Binary alloy on the fcc lattice, with V₁, V₂, V₄ and V₅

The infinite fcc lattice consists of the integer points (x, y, z) with x + y + z even, with metric R² = x² + y² + z². Each site has an occupation n = 0 or 1, and H = Σ V nᵢnⱼ, counting each pair once, with couplings labelled by symmetry class. A solute atom has n = 1, and a host atom n = 0.

class | R² | example | pairs per site
1 | 2 | (0,0,0) to (1,1,0) | 6
2 | 4 | (0,0,0) to (2,0,0) | 3
4 | 8 | (0,0,0) to (2,2,0) | 6
5 | 10 | (0,0,0) to (3,1,0) | 12

Bound the least energy per site E₀ at each concentration θ from 0 to 1/2, for (V₁, V₂, V₄, V₅) = (10, −5, 1, 3), (8, −5, 2, 2), (5, −4, 1, 1), (6, 5, −3, −2), (8, 3, −4, 1) and (5, −2, 2, 1).

With spatial averages θ = ⟨n⟩ and P = ⟨nᵢnⱼ⟩, the energy per site is E = 6V₁P₁ + 3V₂P₂ + 6V₄P₄ + 12V₅P₅. An inequality that holds in every state of a small cluster can be averaged over all the cluster's symmetry images. That makes it a linear constraint on these moments in any configuration, periodic or not. Below, a, b, c, … are the values on a cluster's sites, in order, and brackets give the classes of their pairs. Coexisting domains of two structures attain the chord between their points (θ, E). Kanamori's method proves a chord to be E₀ by writing E minus the chord as a sum of nonnegative terms.

For (10, −5, 1, 3), E = 60P₁ − 15P₂ + 6P₄ + 36P₅. A search of periodic cells suggests these structures, with moments (θ, P₁, P₂, P₄, P₅):
I: the pure host; (0, 0, 0, 0, 0); E = 0
II: solute atoms only at (0,0,0), with periods (2,0,0), (0,2,0), (0,0,2) (4-site cell, L1₂ order); (1/4, 0, 1/4, 1/4, 0); E = −9/4
III: solute atoms only where y ≡ 0 mod 2 (2-site cell, L1₀ order); (1/2, 1/6, 1/2, 1/2, 1/6); E = 23/2

On the pair a (0,0,0), b (2,2,0) [in class 4], L₁ = ⟨b(1−a)⟩ = θ − P₄ ≥ 0.
On the right triangle a (0,0,0), b (2,0,0), c (0,2,0) [ab, ac in class 2; bc in 4], the integer N = b+c−a has ⟨N⟩ = θ and ⟨N²⟩ = 3θ − 4P₂ + 2P₄, so N(N−1) ≥ 0 gives L₂ = θ − 2P₂ + P₄ ≥ 0.
Chord I–II is exact, as E + 9θ = (3/2)L₁ + (15/2)L₂ + 60P₁ + 36P₅ ≥ 0.
On the tetrahedron a (0,0,0), b (3,1,0), c (3,0,1), d (0,1,1) [ad, bc in 1; ab, ac, bd, cd in 5], N = a+b+c+d has ⟨N⟩ = 4θ and ⟨N²⟩ = 4θ + 4P₁ + 8P₅, so (N−1)(N−2) ≥ 0 gives L₃ = 1 − 4θ + 2P₁ + 4P₅ ≥ 0.
On the regular tetrahedron a (0,0,0), b (1,1,0), c (1,0,1), d (0,1,1) [all pairs in class 1], N = a+b+c+d has ⟨N⟩ = 4θ and ⟨N²⟩ = 4θ + 12P₁, so (N−1)(N−2) ≥ 0 gives L₄ = 1 − 4θ + 6P₁ ≥ 0.
Chord II–III is exact, as E − (55θ − 16) = (3/2)L₁ + (15/2)L₂ + 9L₃ + 7L₄ ≥ 0.

The formation energies E − 87θ are −24 (II) and −32 (III). A linear program at fixed θ also bounds E₀, starting from the range that the one-site moment leaves each term alone (Fréchet's inequalities). The table gives its bound at the θ of II and III as larger clusters are admitted, and the worst gap there, relative to the 41/4 by which III beats a random arrangement with the same θ, which has E = 87/4.

θ | 1/4 | 1/2 | gap
each term alone (Fréchet) | −15/4 | −15/2 | 185%
plus L on ≤ 3 sites | −9/4 | −9/2 | 156%
plus L on ≤ 4 sites | −9/4 | 23/2 | 0

For (8, −5, 2, 2), E = 48P₁ − 15P₂ + 12P₄ + 24P₅. The candidates are:
I: θ = 0, E = 0
IV: solute atoms only where 2x + z ≡ 0 mod 4 (4-site cell, D0₂₂ order); (1/4, 0, 1/6, 1/12, 0); E = −3/2
V: solute atoms only where 2x + z ≡ 0, 1 mod 4 (4-site cell, chalcopyrite-like order); (1/2, 1/6, 1/3, 1/6, 1/6); E = 9

On the tetrahedron a (0,0,0), b (2,0,0), c (0,2,0), d (0,0,2) [ab, ac, ad in 2; bc, bd, cd in 4], N = b+c+d−a has ⟨N⟩ = 2θ and ⟨N²⟩ = 4θ − 6P₂ + 6P₄, so N(N−1) ≥ 0 gives L₅ = θ − 3P₂ + 3P₄ ≥ 0.
Chord I–IV is exact, as E + 6θ = 3L₂ + 3L₅ + 48P₁ + 24P₅ ≥ 0.
Chord IV–V is exact, as E − (42θ − 12) = 3L₂ + 6L₃ + 6L₄ + 3L₅ ≥ 0.
The formation energies E − 69θ are −75/4 (IV) and −51/2 (V). At θ = 1/2 the linear program's bound, with Fréchet's inequalities always kept, drops from 9 to 17/2 without L₂, 5 without L₃, 3 without L₄ and 33/4 without L₅. No other single L matters there.

For (5, −4, 1, 1), E = 30P₁ − 12P₂ + 6P₄ + 12P₅. The candidates are:
I: θ = 0, E = 0
IV: θ = 1/4, E = −3/2
III: θ = 1/2, E = 4

Chord I–IV is exact, as E + 6θ = 6L₂ + 30P₁ + 12P₅ ≥ 0.
Chord IV–III is exact, as E − (22θ − 7) = 6L₂ + 3L₃ + 4L₄ ≥ 0.
The formation energies E − 36θ are −21/2 (IV) and −14 (III). At θ = 1/2 the linear program's bound drops from 4 to 3 without L₂, 2 without L₃ and 0 without L₄. No other single L matters there.

For (6, 5, −3, −2), E = 36P₁ + 15P₂ − 18P₄ − 24P₅. The candidates are:
I: θ = 0, E = 0
VI: solute atoms only at (0,0,0), with periods (2,2,0), (2,0,2), (0,2,2) (8-site cell, space group Fm-3m); (1/8, 0, 0, 1/8, 0); E = −9/4
VII: solute atoms only at (0,0,0), with periods (1,0,1), (1,2,−1), (−1,2,1) (4-site cell, space group Cmmm); (1/4, 1/24, 0, 1/4, 1/24); E = −4
VIII: solute atoms only at (0,0,0), (1,1,0), (1,0,3), with periods (2,2,0), (2,0,2), (0,2,2) (8-site cell, space group R-3m); (3/8, 1/8, 0, 3/8, 1/8); E = −21/4
IX: solute atoms only where x + y − z ≡ 0 mod 4 (2-site cell, L1₁ order); (1/2, 1/4, 0, 1/2, 1/4); E = −6

On a (1,0,−1), b (0,0,0), c (−1,1,0), d (2,2,0), e (1,3,0), f (1,0,1), add these lines, whose means follow the arrows:
  d + e → 2θ
  ab + bc + bf + de → 4P₁
  af → P₂
  −(bd + ce) → −2P₄
  −(ae + be + cd + ef) → −4P₅
  ac + cf − (ad + df) → 0, in a further class 3, with R² = 6
Over 2⁶ states the least sum is 0, so L₆ = 2θ + 4P₁ + P₂ − 2P₄ − 4P₅ ≥ 0.
Chord I–VI is exact, as E + 18θ = 6L₁ + 6L₆ + 12P₁ + 9P₂ ≥ 0.
On a (1,0,−1), b (0,1,−1), c (1,−1,0), d (0,0,0), e (2,0,0), f (−1,1,0), g (1,1,0), k (0,2,0), l (2,2,0), m (1,0,1), o (0,1,1), add:
  2l − 2(a + b + d + g + m + o) → −10θ
  3(ad + bd + ce + dm + do + fk) + 2(ab + ac + ae + ag + bf + bg + bk + cm + dg + em + fo + gm + go + ko + mo) + cd + df + eg + gk → 52P₁
  2(am + bo) + cg + de + dk + fg → 8P₂
  −2(cf + dl + ek) → −6P₄
  −2(ck + ef) → −4P₅
  2(ao + bm) − (al + bl + lm + lo) → 0, in class 3
Over 2¹¹ states the least sum is −2, so L₇ = 1 − 5θ + 26P₁ + 4P₂ − 3P₄ − 2P₅ ≥ 0.
Chord VI–VII is exact, as E − (−14θ − 1/2) = 5L₁ + (23/4)L₆ + (1/2)L₇ + (29/4)P₂ ≥ 0.
On a (0,0,0), b (2,0,0), c (1,1,0), d (0,2,0), e (1,0,1), f (0,1,1), g (2,1,1), k (1,2,1), l (0,0,2), m (1,1,2), add:
  3(b + d + l) − 6(a + c + e + f + g + k + m) → −33θ
  3(ac + ae + af + bc + be + bg + cd + ce + cf + cg + ck + df + dk + ef + eg + el + em + fk + fl + fm + gk + gm + km + lm) → 72P₁
  3(cm + ek + fg) + ab + ad + al → 12P₂
  −5(bd + bl + dl) → −15P₄
  3(ag + ak + am) − 3(bf + cl + de) → 0, in class 3
Over 2¹⁰ states the least sum is −9, so L₈ = 3 − 11θ + 24P₁ + 4P₂ − 5P₄ ≥ 0.
Chord VII–VIII is exact, as E − (−10θ − 3/2) = (7/2)L₁ + 6L₆ + (1/2)L₈ + 7P₂ ≥ 0.
On the square a (1,−1,0), b (0,0,0), c (2,0,0), d (1,1,0) [ab, ac, bd, cd in 1; ad, bc in 2], N = a+b+c+d has ⟨N⟩ = 4θ and ⟨N²⟩ = 4θ + 8P₁ + 4P₂, so (N−1)(N−2) ≥ 0 gives L₉ = 1 − 4θ + 4P₁ + 2P₂ ≥ 0.
Chord VIII–IX is exact, as E − (−6θ − 3) = 6L₁ + 6L₆ + 3L₉ + 3P₂ ≥ 0.
The formation energies E − 9θ are −27/8 (VI), −25/4 (VII), −69/8 (VIII) and −21/2 (IX). At θ = 1/2 the linear program's bound drops from −6 to −99/8 without L₆ and −13/2 without L₉. No other single L matters there.

For (8, 3, −4, 1), E = 48P₁ + 9P₂ − 24P₄ + 12P₅. The candidates are:
I: θ = 0, E = 0
VI: θ = 1/8, E = −3
II: θ = 1/4, E = −15/4
X: solute atoms only at (0,0,0), (0,1,1), (0,1,3), with periods (2,2,0), (2,0,2), (0,2,2) (8-site cell, space group I4/mmm); (3/8, 1/12, 1/4, 3/8, 1/12); E = −7/4
III: θ = 1/2, E = 5/2

Chord I–VI is exact, as E + 24θ = 24L₁ + 48P₁ + 9P₂ + 12P₅ ≥ 0.
On (1,−1,0), (0,0,0), (3,1,0) [ab in 1; ac in 4; bc in 5], (b+c−a)(b+c−a−1) ≥ 0 gives L₁₀ = θ − P₁ − P₄ + P₅ ≥ 0.
Chord VI–II is exact, as E − (−6θ − 9/4) = (27/4)L₁ + (9/4)L₇ + (21/2)L₁₀ + 6P₅ ≥ 0.
Chord II–X is exact, as E − (16θ − 31/4) = (19/4)L₁ + L₃ + (9/4)L₈ + 8L₁₀ ≥ 0.
On the sites of L₈, add:
  3(b + d + l) − 9(a + c + e + f + g + k + m) → −54θ
  3(ac + ae + af + bc + be + bg + cd + ce + cf + cg + ck + df + dk + ef + eg + el + em + fk + fl + fm + gk + gm + km + lm) → 72P₁
  3(cm + ek + fg) + ab + ad + al → 12P₂
  −6(bd + bl + dl) → −18P₄
  3(ag + ak + am) − 3(bf + cl + de) → 0, in class 3
Over 2¹⁰ states the least sum is −18, so L₁₁ = 3 − 9θ + 12P₁ + 2P₂ − 3P₄ ≥ 0.
Chord X–III is exact, as E − (34θ − 29/2) = (5/2)L₁ + L₃ + 8L₁₀ + (9/2)L₁₁ ≥ 0.
The formation energies E − 45θ are −69/8 (VI), −15 (II), −149/8 (X) and −20 (III). At θ = 1/2 the linear program's bound drops from 5/2 to 9/4 without L₃, 3/2 without L₁₀ and 1/4 without L₁₁. No other single L matters there.

For (5, −2, 2, 1), E = 30P₁ − 6P₂ + 12P₄ + 12P₅. The candidates are:
I: θ = 0, E = 0
XI: solute atoms only at (0,0,0), (2,0,0), (3,2,1), (1,1,2), (1,3,2), (3,2,3), with periods (4,0,0), (0,4,0), (0,0,4) (32-site cell, space group Pm-3n); (3/16, 0, 1/16, 0, 0); E = −3/8
IV: θ = 1/4, E = 0
XII: solute atoms only at (0,0,0), (1,3,0), (3,3,0), (0,1,1), (2,1,1), (0,0,2), (1,3,2), (3,3,2), (2,1,3), (1,2,3), (3,2,3), with periods (4,0,0), (0,4,0), (0,0,4) (32-site cell, space group P-4m2); (11/32, 1/16, 1/6, 1/16, 1/16); E = 19/8
XIII: solute atoms only where 2y − z ≡ 0, 1, 5 mod 8 (8-site cell, space group Cm); (3/8, 1/12, 5/24, 1/12, 1/12); E = 13/4
V: θ = 1/2, E = 7

Chord I–XI is exact, as E + 2θ = 2L₅ + 30P₁ + 6P₄ + 12P₅ ≥ 0.
On a (−1,0,−1), b (2,1,−1), c (1,−1,0), d (0,0,0), e (2,0,0), f (−1,1,0), g (1,1,0), k (0,2,0), l (1,0,1), m (0,1,1), add:
  −(d + e + f + g + l + m) → −6θ
  ad + af + be + bg + cd + cl + df + dg + dl + dm + eg + el + fm + gk + gl + gm + km + lm → 18P₁
  de + fg → 2P₂
  al + bm → 2P₄
  ab + ae + bf + ef → 4P₅
  em + fl − (ak + bc) → 0, in class 3
Over 2¹⁰ states the least sum is −1, so L₁₂ = 1 − 6θ + 18P₁ + 2P₂ + 2P₄ + 4P₅ ≥ 0.
Chord XI–IV is exact, as E − (6θ − 3/2) = 3L₅ + (3/2)L₁₂ + 3P₁ + 6P₅ ≥ 0.
On the regular tetrahedron a (0,0,0), b (2,2,0), c (2,0,2), d (0,2,2) [all pairs in class 4], N = a+b+c+d has ⟨N⟩ = 4θ and ⟨N²⟩ = 4θ + 12P₄, so (N−1)(N−2) ≥ 0 gives L₁₃ = 1 − 4θ + 6P₄ ≥ 0.
On a (0,−1,−1), b (−1,0,−1), c (1,0,−1), d (0,1,−1), e (−1,−1,0), f (1,−1,0), g (0,0,0), k (2,0,0), l (−1,1,0), m (1,1,0), o (0,2,0), p (0,−1,1), r (−1,0,1), s (1,0,1), t (0,1,1), u (0,0,2), add:
  −2g − 3(a + b + c + d + e + f + l + m + p + r + s + t) − 5(k + o + u) → −53θ
  2(ck + do + fk + km + ks + lo + mo + ot + pu + ru + su + tu) + ab + ac + ae + af + ag + bd + be + bg + bl + cd + cf + cg + cm + dg + dl + dm + eg + ep + er + fg + fp + fs + gl + gm + gp + gr + gs + gt + lr + lt + ms + mt + pr + ps + rt + st → 60P₁
  ad + ap + bc + br + cs + dt + ef + el + fm + lm + pt + rs − (gk + go + gu) → 9P₂
  3(ko + ku + ou) + at + bs + cr + dp + em + fl → 15P₄
  2(ao + au + bk + bu + cu + du + ek + eo + fo + kl + kr + op) → 24P₅
Over 2¹⁶ states the least sum is −11, so L₁₄ = 11 − 53θ + 60P₁ + 9P₂ + 15P₄ + 24P₅ ≥ 0.
Chord IV–XII is not proved: E − ((76/3)θ − 215/33) = (19/11)L₃ + (76/33)L₄ + (29/11)L₅ + (5/33)L₁₃ + (7/33)L₁₄ ≥ 0 falls 2/11 short, at moments (7/22, 1/22, 5/33, 1/22, 1/22) for which no structure was found.
Chord XII–XIII is not proved: E − (28θ − 81/11) = (27/11)L₃ + (36/11)L₄ + (25/11)L₅ + (7/11)L₁₃ + (1/11)L₁₄ ≥ 0 falls 5/44 short.
Chord XIII–V is exact, as E − (30θ − 8) = 3L₃ + 4L₄ + 2L₅ + L₁₃ ≥ 0.
The formation energies E − 48θ are −75/8 (XI), −12 (IV), −113/8 (XII), −59/4 (XIII) and −17 (V). At θ = 1/2 the linear program's bound drops from 7 to 5 without L₃, 17/3 without L₄ and 6 without L₁₃. No other single L matters there.

The searches whose results were kept took 2 s.